Si–H stretches of (fluoromethyl)silane with 2 quanta

In (fluoromethyl)silane (SMILES FC[SiH3]), take 3 Si–H bonds that share their Si atom, namely those of the SiH₃ group, and no other motion. With Δrᵢ a bond's extension and Morse parameters a = 1.46 Å⁻¹, let xᵢ = aᵢΔrᵢ ∈ ℝ, pᵢ = −i∂/∂xᵢ and yᵢ = 1 − exp(−xᵢ). Masses, angles and B3LYP/def2-SVP force constants, rounded, give in cm⁻¹

H = 36.9(p₁² + p₂² + p₃²) − 0.85p₁p₂ − 0.86(p₁p₃ + p₂p₃) + 34100(y₁² + y₂²) + 33500y₃² + 620y₁y₂ + 610(y₁y₃ + y₂y₃).

With eigenvalues E₀ ≤ E₁ ≤ … counted by multiplicity, enclose the cluster E₄ to E₉, in which the bonds share 2 quanta. All claims are about this model, not about experiment.

Bounds, including derived ones and the highest Ritz value, are rounded outwards (lower ones down, upper ones up), and the fraction paid for each cross term is rounded up. Percentages come from the printed numbers.

Uncoupled, the Morse levels are 2243.471(v + ½) − 36.9(v + ½)² for bonds 1, 2 and 2223.646(v + ½) − 36.9(v + ½)² for bond 3. In products of those states the cluster's diagonal energies are 7595.0 for |200⟩, |020⟩; 7669.5 for |110⟩; 7649.6 for |101⟩, |011⟩; 7555.3 for |002⟩. Moving one quantum gives elements such as ⟨200|H|110⟩ = −3.6, ⟨200|H|101⟩ = −3.8, ⟨110|H|101⟩ = −2.8 and ⟨101|H|011⟩ = −2.6; for harmonic bonds 1 and 2 with a single quantum it would be −0.425·30.40 + 310/30.40 = −2.7, where 30.40 is √(34100/36.9). The eigenvalues of this block are the usual local-mode estimate, and are not bounds.

To count levels, pay for each cross term out of its two squares (2|ab| ≤ a² + b²). That leaves 0.976 of the pᵢ² terms and 0.98 of the yᵢ² terms, so H is at least a sum of Morse oscillators with levels 2194.110(v + ½) − 36.0144(v + ½)² for bonds 1, 2 and 2174.721(v + ½) − 36.0144(v + ½)² for bond 3. It gives E₄ ≥ 7387.8, which is 166 too low. But it has just 10 states with at most 2 quanta, and the lowest of the others, |003⟩, proves E₁₀ ≥ 9346.4.

That is 1676 above the highest Ritz value in those 10 products, 7670.49, so Temple's inequality, with that Ritz vector's variance, gives E₉ ≥ 7668.33. For the other levels it would divide by spacings inside the cluster. Lehmann's method needs only the outer gap: if (H − λ)(H − 9346.4) is negative on a j-dimensional space, then E_(10−j) > λ. The table gives the distance between Lehmann's and Ritz's bounds before rounding (but with their floating-point margins), for three levels and for the widest in the cluster, which is also given relative to the cluster's spread of 115.

quanta in the basis | functions | E₀ | E₄ | E₉ | widest | widest/spread | time
≤ 2 | 10 | 0.018 | 2.1 | 2.1 | 3.0 | 2.6% | 50 ms
≤ 4 | 35 | 8.4×10⁻⁵ | 0.20 | 0.20 | 0.27 | 0.23% | 70 ms
≤ 6 | 84 | 8.6×10⁻⁷ | 0.0018 | 0.0017 | 0.0019 | 0.0017% | 100 ms
≤ 8 | 165 | 8.7×10⁻⁸ | 3.1×10⁻⁵ | 2.4×10⁻⁵ | 3.1×10⁻⁵ | 2.7×10⁻⁵% | 400 ms

The best enclosures are 3327.75963 ≤ E₀ ≤ 3327.75964 and the following. The last column is the Ritz state's weight on products with all quanta in one bond, uncertified.

level | enclosure | block's eigenvalue | which is | weight
E₄ | [7554.14593, 7554.14598] | 7555.017 | too high | 1.00
E₅ | [7593.35422, 7593.35426] | 7594.261 | too high | 0.99
E₆ | [7593.96303, 7593.96307] | 7594.824 | too high | 0.99
E₇ | [7646.15030, 7646.15033] | 7647.093 | too high | 0.01
E₈ | [7651.77428, 7651.77432] | 7652.481 | too high | 0.005
E₉ | [7669.62901, 7669.62904] | 7670.399 | too high | 0.004

The same calculation encloses the lower clusters. The lowest 3 levels of a cluster span [23.468, 23.469] with 1 quantum and [39.817, 39.818] with 2. So for these Si–H bonds the span provably grows from 1 to 2 quanta.

Gaps and ratios use the printed bounds unless stated. Intermediate decimals and uncertified values are each rounded from full precision.